Quenched free energy of a disordered mixture of dimers and trimers on a chain

Rods of two and three sites cover part of an infinite chain without overlapping. A step adds a site, with weight u if a dimer starts there, v if a trimer does, or w if it is empty. Steps are independently of type A with (u, v, w) = (3, 1, 1), B with (u, v, w) = (1, 1, 3) or C with (u, v, w) = (1, 3, 1), equally likely. Bound γ = lim ⟨ln Z⟩/N = −βf per step.

Bounds are rounded outwards (lower ones down, upper ones up), and the gaps between them come from the printed numbers.

The state is how many further sites are already covered, 0, 1 or 2. From the old state (row) to the new (column), the transfer matrices are A = [1 3 1; 1 0 0; 0 1 0], B = [3 1 1; 1 0 0; 0 1 0] and C = [1 1 3; 1 0 0; 0 1 0].

By Jensen, averaging Z itself bounds γ from above: (1/3)A + (1/3)B + (1/3)C = [5 5 5; 3 0 0; 0 3 0]/3 has the characteristic polynomial 3λ³ − 5λ² − 5λ − 5 and top eigenvalue 2.5683, so γ ≤ 0.9433. Multiplying each type's matrix by some c > 0 only adds ⟨ln c⟩ to γ, but can improve this annealed bound (Morita). Annealing shifts the types' frequencies to 0.3111, 0.4204 and 0.2685, and c = (8, 6, 9) counters that. It gives [35 39 41; 23 0 0; 0 23 0]/3, with eigenvalue 19.0912, and subtracting (1/3) ln 8 + (1/3) ln 6 + (1/3) ln 9 leaves γ ≤ 0.9265. Such weights on runs of 2 and 3 steps give 0.92591 and 0.925763. From below, ln Z is convex in the entries' logarithms, so each entry may be replaced by its geometric mean: [1.4422 1.4422 1.4422; 1 0 0; 0 1 0] has eigenvalue 2.3279, and γ ≥ 0.8449.

End the product of matrices with the column e = (3, 1, 1), which doesn't change γ. A step M after the k steps W multiplies Z by a weighted mean of the ratios of WMe's components to We's, whatever came earlier. So the mean logarithms of the least and greatest ratio bound γ.
k = 0: Ae = (7, 3, 1): 1 to 3; Be = (11, 3, 1): 1 to 11/3; Ce = (7, 3, 1): 1 to 3. So ln 1 ≤ γ ≤ (2/3) ln 3 + (1/3) ln(11/3), or 0.000 ≤ γ ≤ 1.166.
k = 1: AAe = (17, 7, 3): 7/3 to 3; ABe = (21, 11, 3): 3 to 11/3; ACe = (17, 7, 3): 7/3 to 3; BAe = (25, 7, 3): 25/11 to 3; BBe = (37, 11, 3): 3 to 11/3; BCe = (25, 7, 3): 25/11 to 3; CAe = (13, 7, 3): 13/7 to 3; CBe = (17, 11, 3): 17/7 to 11/3; CCe = (13, 7, 3): 13/7 to 3. So 0.851 ≤ γ ≤ 1.166.
k = 2: AAAe = (41, 17, 7): 7/3 to 17/7; AABe = (57, 21, 11): 3 to 11/3; AACe = (41, 17, 7): 7/3 to 17/7; ABAe = (49, 25, 7): 25/11 to 7/3; ABBe = (73, 37, 11): 37/11 to 11/3; ABCe = (49, 25, 7): 25/11 to 7/3; ACAe = (37, 13, 7): 13/7 to 7/3; ACBe = (53, 17, 11): 17/7 to 11/3; ACCe = (37, 13, 7): 13/7 to 7/3; BAAe = (61, 17, 7): 7/3 to 61/25; BABe = (77, 21, 11): 3 to 11/3; BACe = (61, 17, 7): 7/3 to 61/25; BBAe = (85, 25, 7): 25/11 to 7/3; BBBe = (125, 37, 11): 37/11 to 11/3; BBCe = (85, 25, 7): 25/11 to 7/3; BCAe = (49, 13, 7): 13/7 to 7/3; BCBe = (65, 17, 11): 17/7 to 11/3; BCCe = (49, 13, 7): 13/7 to 7/3; CAAe = (33, 17, 7): 7/3 to 33/13; CABe = (41, 21, 11): 3 to 11/3; CACe = (33, 17, 7): 7/3 to 33/13; CBAe = (41, 25, 7): 25/11 to 41/17; CBBe = (57, 37, 11): 57/17 to 11/3; CBCe = (41, 25, 7): 25/11 to 41/17; CCAe = (29, 13, 7): 13/7 to 7/3; CCBe = (37, 17, 11): 17/7 to 11/3; CCCe = (29, 13, 7): 13/7 to 7/3. So 0.863 ≤ γ ≤ 1.013.

Gaps are relative to the plain annealed bound's excess over the last row's midpoint, 0.0176.
k | sequences | γ ≥ | γ ≤ | gap | time
2 | 27 | 0.863 | 1.013 | 852% | <0.01 s
3 | 81 | 0.871 | 0.943 | 409% | <0.01 s
4 | 243 | 0.919 | 0.943 | 136% | <0.01 s
5 | 729 | 0.9211 | 0.9306 | 54% | <0.01 s
6 | 2,187 | 0.9229 | 0.9271 | 24% | <0.01 s
7 | 6,561 | 0.9252 | 0.9268 | 9.1% | 0.03 s
8 | 19,683 | 0.92541 | 0.92601 | 3.4% | 0.1 s
10 | 177,147 | 0.925697 | 0.925793 | 0.55% | 0.9 s

The periodic chain ABC = [8 7 18; 4 4 9; 1 1 3] grows at 0.8819 per step, below γ. Long pure stretches, with eigenvalues 1 + √2, 3.3830 and 2.1304, give 0.9521, above γ.